Closed-form bounds for a C₂₂H₁₆ hydrocarbon with four hexagons in the Hubbard model

The molecule is C₂₂H₁₆, with the SMILES C=Cc1cc2cc3ccccc3cc2c2c(C=C)cccc12. Its 22 carbons, numbered in that order, have one π orbital each, and the 25 bonds are 1–2–…–18, 19–20–21–22, 3–22, 5–14, 7–12, 15–22 and 16–19. The Hamiltonian is H = −t Σ hᵢⱼ + U Σ nᵢ↑nᵢ↓, where hᵢⱼ = Σσ (c†ᵢσ cⱼσ + h.c.) hops along a bond. Here t = 1 and U = 2, so energies are in units of t.

We bracket E₀, the lowest energy of this finite lattice model with 22 π electrons, from the bond graph and its spectrum. Working figures are rounded, while bounds come from interval arithmetic.

Bounds are rounded outwards (lower ones down, upper ones up), and working figures to the nearest. Gaps and percentages come from the printed bounds, and a percentage after “at least” is rounded down.

The graph is bipartite, with the 11 atoms 1, 3, 5, 7, 9, 11, 13, 15, 17, 19 and 21 on one sublattice and 11 on the other, so by Lieb's theorem the ground state has spin 0. Its adjacency matrix A has no zero eigenvalues, and the eigenvalues are ±x, where y = x² solves y¹¹ − 25y¹⁰ + 264y⁹ − … − 49 = 0. So x = 2.5336, 2.2277, 1.8851, 1.6978, 1.3793, 1.3361, 1.1660, 1, 0.8240, 0.5399 and 0.4054. Dropping the repulsion gives E₀ ≥ −2Σx ≥ −29.990.

At half filling the repulsion equals Σ(nᵢ − 1)². Give each atom all of its repulsion and half of each hop. Its d neighbours act as one orbital with hopping √d/2, so that star's lowest energy is 0.5 − √(0.25 + d). With two of degree 1, 12 of degree 2 and eight of degree 3, E₀ ≥ −2×0.6181 − 12×1.0000 − 8×1.3028 = −23.6586.

Langer and Mattis's bound splits H − 11 by spin, into two copies of Tσ + 0.5Σsᵢ(nᵢσ − ½), where Tσ is one spin's hopping and sᵢ = 2nᵢ,−σ − 1 = ±1 is conserved. With s the diagonal matrix of those signs, each is at least −½tr√(A² + 0.25 − 0.5(As + sA)). Changing sign on one sublattice reverses only the last term, so by concavity it can be dropped:
E₀ ≥ 11 − tr√(A² + 0.25) ≈ 11 − 2(2.5825 + 2.2831 + 1.9503 + 1.7699 + 1.4671 + 1.4266 + 1.2687 + 1.1180 + 0.9638 + 0.7359 + 0.6437) = −21.4192, and the certified bound is E₀ ≥ −21.420.

From above, the free determinant has double occupancy 1/4 on each atom, so E₀ ≤ 11 − 2Σx ≤ −18.989. A self-consistent unrestricted determinant reaches −19.001, with |n↑ − n↓| = 0.38 (1), 0.30 (18), 0.26 (4), 0.25 (2), 0.23 (6), 0.21 (17), 0.19 (13), 0.18 (3), 0.16 (19, 21), 0.14 (8), 0.13 (11), 0.12 (10, 15, 16, 20), 0.11 (5, 9, 14), 0.10 (22) and 0.09 (7, 12) on the atoms in brackets.

The free determinant Φ can also be mixed with Σ(nᵢ↑ − ½)(nᵢ↓ − ½)Φ. Φ's bond orders pᵢⱼ = (sign A)ᵢⱼ run from 0.419 on 16–17 to 0.903 on 17–18. Before rounding, they have Σp⁴ = 4.287 over all pairs and Σp³ = 6.132 over bonds. By Wick's theorem the new state has norm² v = (22 + 2×4.287)/16 = 1.911, and lies (29.990 + 2×6.132)/(4v) = 5.528 above Φ. This two-state mixture has about −18.990 + 2.764 − √(2.764² + 4v), and gives E₀ ≤ −20.135.

With the two-state mixture, −21.420 ≤ E₀ ≤ −20.135, a gap of 6.4% of that state's binding energy from separate atoms. A matrix-product state of bond dimension 200 reaches −20.513, so at least 29% of that gap is on the upper side. Redoing the closed-form constructions at other U gives:

U | E₀ ≥ | ≤ free determinant | ≤ two-state mixture | gap to the best of these
0.25 | −28.657 | −28.614 | −28.636 | 0.073%
0.5 | −27.408 | −27.239 | −27.324 | 0.31%
1 | −25.144 | −24.489 | −24.816 | 1.3%
3 | −18.515 | −13.489 | −15.709 | 18%
4 | −16.209 | −7.989 | −11.407 | 42%